Free energy of a mixed-spin Heisenberg cluster of six sites

Quantum spins a, b, d, e, f of size 1 and c of size 5/2 have H = ΣJ S·S′ = a·c + b·c + c·d + c·f + 3 (b·e + d·e + d·f + e·f). With ħ and Boltzmann's constant 1, bound F = −T ln Z at T = 4.

Bounds are rounded outwards (lower ones down, upper ones up), and the gaps between them come from the printed numbers.

There are 3⁵ × 6 = 1458 states. With X = S(S + 1) = 2 and 35/4, the means mₙ of Hⁿ over them are m₁ = 0, m₂ = ΣJ²XX′/3 = (4×2×(35/4) + 4×9×2²)/3 = 214/3 and, with two triangles, cdf and def, m₃ = (2/3)ΣΠ(JX) − ΣJ³XX′/6 = (2/3)(105 + 216) − 502/6 = 391/3. Exact integer traces give the next ones as 85271/6, 2330915/36, 299188301/72, 4283775923/144.

Adding angular momenta, c·(a + b + d + f) ≥ −25/2, 3 b·e ≥ −6 and 3 (d·e + d·f + e·f) ≥ −9, so H ≥ −55/2. Parallel spins give the ceiling 22.

Z/1458 is the mean over the spectrum of φ(x) = exp(−(1/4)x), whose derivatives alternate in sign. A Gauss, Radau or Lobatto rule replaces the spectrum by a few weighted nodes with the same first K moments. It fixes none, one or both of those two ends as nodes, and the others are the roots of an orthogonal polynomial. By Hermite's remainder it overestimates Z if it has a node at −55/2, and otherwise underestimates it.
K = 2: Radau gives (856/9931) φ(−55/2) + 0.9138 φ(428/165) ≈ 83.42 + 0.48, so F ≥ −46.858.
   Radau gives (726/833) φ(−107/33) + (107/833) φ(22) ≈ 1.9603 + 0.0005, so F ≤ −31.832.
K = 3: Lobatto gives 0.03792 φ(−55/2) + 0.8757 φ(−0.9794) + 0.08639 φ(22) ≈ 36.70 + 1.12 + 0.0004, so F ≥ −43.671.
   Gauss, from the roots of 642x² − 1173x − 45796, gives 0.55377 φ(−7.5816) + 0.4462 φ(9.409) ≈ 3.6855 + 0.0425, so F ≤ −34.402.
K = 4: Radau, from the roots of 235987x² − 1530723x − 13981572, gives 0.013807 φ(−55/2) + 0.6618 φ(−5.109) + 0.3244 φ(11.60) ≈ 13.362 + 2.374 + 0.018, so F ≥ −40.168.
   Radau, from the roots of 239126x² + 1322373x − 11353320, gives 0.363699 φ(−10.1895) + 0.593564 φ(4.65952) + 0.0427368 φ(22) ≈ 4.646 + 0.185 + 0.0002, so F ≤ −35.439.
K = 5: Lobatto, from the roots of x² + 1.314x − 51.61, gives 0.006343 φ(−55/2) + 0.4754 φ(−7.871) + 0.4847 φ(6.557) + 0.03357 φ(22) ≈ 6.139 + 3.401 + 0.094 + 0.0001, so F ≥ −38.201.
   Gauss, from the roots of x³ − 3.3183x² − 193.17x + 106.37, gives 0.21574 φ(−12.636) + 0.6297 φ(0.5464) + 0.1546 φ(15.41) ≈ 5.080 + 0.549 + 0.003, so F ≤ −36.053.
K = 6: Radau, from the roots of x³ − 8.9111x² − 156.89x + 437.73, gives 0.0029668 φ(−55/2) + 0.31476 φ(−10.345) + 0.56873 φ(2.530) + 0.11354 φ(16.73) ≈ 2.871 + 4.180 + 0.302 + 0.002, so F ≥ −37.121.
   Radau, from the roots of x³ + 7.0289x² − 135.95x − 384.89, gives 0.12933 φ(−14.553) + 0.5662 φ(−2.610) + 0.2813 φ(10.13) + 0.02312 φ(22) ≈ 4.918 + 1.087 + 0.022 + 9×10⁻⁵, so F ≤ −36.324.

Twenty traces took 1 s. Gaps are relative to −T ln 1458 − F, which is 7.35 at the last row's midpoint, and some odd K are skipped.
K | F ≥ | F ≤ | gap
6 | −37.121 | −36.324 | 11%
7 | −36.680 | −36.429 | 3.4%
8 | −36.545 | −36.470 | 1.0%
9 | −36.501 | −36.481 | 0.27%
10 | −36.4903 | −36.4855 | 0.065%
12 | −36.48673 | −36.48652 | 0.0029%
14 | −36.4865733 | −36.4865667 | 9.0×10⁻⁵%
For the lower bound at K = 6, the bond-by-bond floor −38 gives −38.481, and the floor −21.31 from a certified diagonalization gives −36.716.

The susceptibility has χT = tr M²e^(−H/T)/Z, with M = ΣSᶻ. The same rules bound that trace, on the spectrum weighted by M², and it is divided by the opposite bound on Z. The mean of M² over all states is ΣX/3 = 25/4, that of M²H is (2/9)ΣJXX′ = 236/9, and higher powers of H give 10517/18, 244289/36, 31687235/216, 1011743893/432. With K = 12:
T | F ≥ | F ≤ | χT ≥ | χT ≤
16 | −118.694 | −118.693 | 4.860 | 4.861
8 | −62.354 | −62.353 | 3.862 | 3.863
4 | −36.487 | −36.486 | 2.556 | 2.557
2 | −26.36 | −26.28 | 1.27 | 1.40
1 | −24.91 | −22.76 | 0.06 | 12.36